Delsarte–Yudin bounds for 29 particles on the sphere S² with the double-Gaussian potential exp(−1.5r²) − 0.5 exp(−4.5r²)

N = 29 classical particles lie on the unit sphere in ℝ³, and r is the chord between two. The energy E sums exp(−1.5r²) − 0.5 exp(−4.5r²) over all 406 pairs, and E₀ is its minimum. Particles may coincide.

Bounds are rounded outwards (lower ones down, upper ones up). Gaps and the slack on the trial come from the printed bounds.

Write exp(−1.5r²) − 0.5 exp(−4.5r²) as f(t), with t = x·y = 1 − r²/2. The zonal polynomials of S² are P₁ = t, P₂ = (3t² − 1)/2, P₃ = (5t³ − 3t)/2, P₄ = (35t⁴ − 30t² + 3)/8, P₅ = (63t⁵ − 70t³ + 15t)/8, … By the addition theorem, each structure factor S_k = 1 + (2/29) Σ_pairs P_k(t) is a sum of squares. For h = Σ c_k P_k,
E = 420.5 c₀ − 14.5 h(1) + Σ_pairs (f − h) + 14.5 Σ_(k≥1) c_k S_k,
so E₀ ≥ 420.5 c₀ − 14.5 h(1) if h ≤ f and c₁, c₂, … ≥ 0. Numerically f = 0.138 + 0.261 P₁ + 0.175 P₂ + 0.0479 P₃ − 0.0220 P₄ − 0.0375 P₅ − 0.0295 P₆ + … The negative P₄ term rules out h = f.

Linear programs find h, and interval arithmetic proves h ≤ f. The dual optimum (uncertified) gives a particle w partners at each contact point t, and its first negative S_k shows the least degree worth trying next.
degree | t (w) with w ≥ 0.01 | f(t) | lower bound | next S_k ≤ −0.002 (k ≤ 30) | seconds
1 | −0.036 (28) | 0.045 | 18.1 | S₂ = −13 | 0.03
2 | −1 (7), 0.284 (21) | 0.002, 0.116 | 35.59 | S₃ = −14 | 0.04
3 | −0.834 (7.4), 0.111 (17.3), 1 (3.3) | 0.004, 0.069, 0.5 | 41.610 | S₆ = −2.9 | 0.03
6 | −1 (1.6), −0.767 (6), 0.113 (17.1), 1 (3.3) | 0.002, 0.005, 0.07, 0.5 | 41.662 | S₇ = −0.44 | 0.04
8 | −0.979 (2.3), −0.756 (5.1), 0.103 (17.2), 1 (3.4) | 0.003, 0.005, 0.068, 0.5 | 41.667 | S₁₁ = −0.12 | 0.04
11 | −0.978 (2.3), −0.754 (5.1), 0.104 (17.2), 1 (3.3) | 0.003, 0.005, 0.068, 0.5 | 41.667 | – | 0.04

The best of 300 descents puts the particles on 8 sites, to within r = 0.02: 5 sites holding 4 and 3 sites holding 3. Between sites t runs from −0.873 to 0.355. Its S_k start 0.0028, 0.012, 0.094, 4.5, 9.9, 1.1. Its verified energy gives 41.667 ≤ E₀ ≤ 42.427. Random positions average 56.22, so the correlation energy (the amount that the upper bound saves) is 13.79. Relative to the correlation energy, the gap is 176% at degree 1, 50% at 2, 5.9% at 3, 5.5% at 6, 5.5% at 8 and 5.5% at 11.

A short certificate is exactly
h = 0.116 + 0.213 P₁ + 0.134 P₂ + 0.036 P₃,
with h ≤ f proved on 8 subintervals. It has h(1) = 0.499 against f(1) = 0.5, so E₀ ≥ 41.542. Its slack on the trial is 0.885. From unrounded values, the S_k supply 9.2% of that, including S₂ (2.6%) and S₃ (5.6%). The table shares out the rest, assigning the trial's pairs to the nearest local minimum of f − h.
t | P₁, P₂, P₃ | f | h | pairs | share of slack
−0.842 | −0.842, 0.563, −0.229 | 0.0040 | 0.0039 | 126 | 7.3%
0.112 | 0.112, −0.481, −0.164 | 0.0695 | 0.0695 | 241 | 79.1%
1 | 1, 1, 1 | 0.5000 | 0.4990 | 39 | 4.4%

The same h gives E₀ ≥ 0.058N² − 0.2495N for every N.
N | lower | trial's sites × occupancy | upper
27 | 35.545 | 1×5 + 4×4 + 2×3 | 36.249
28 | 38.486 | 4×4 + 4×3 | 39.263
29 | 41.542 | 5×4 + 3×3 | 42.427
30 | 44.715 | 6×4 + 2×3 | 45.667
31 | 48.00 | 7×4 + 1×3 | 49.03

Must particles come close? If all pairs have r ≥ r₀, h ≤ f is only needed there, and degree 30 gives E ≥ 41.812 for r₀ = 0.05, E ≥ 42.260 for r₀ = 0.1 and E ≥ 44.10 for r₀ = 0.2. The last exceeds the upper bound, so every ground state has a pair with r < 0.2.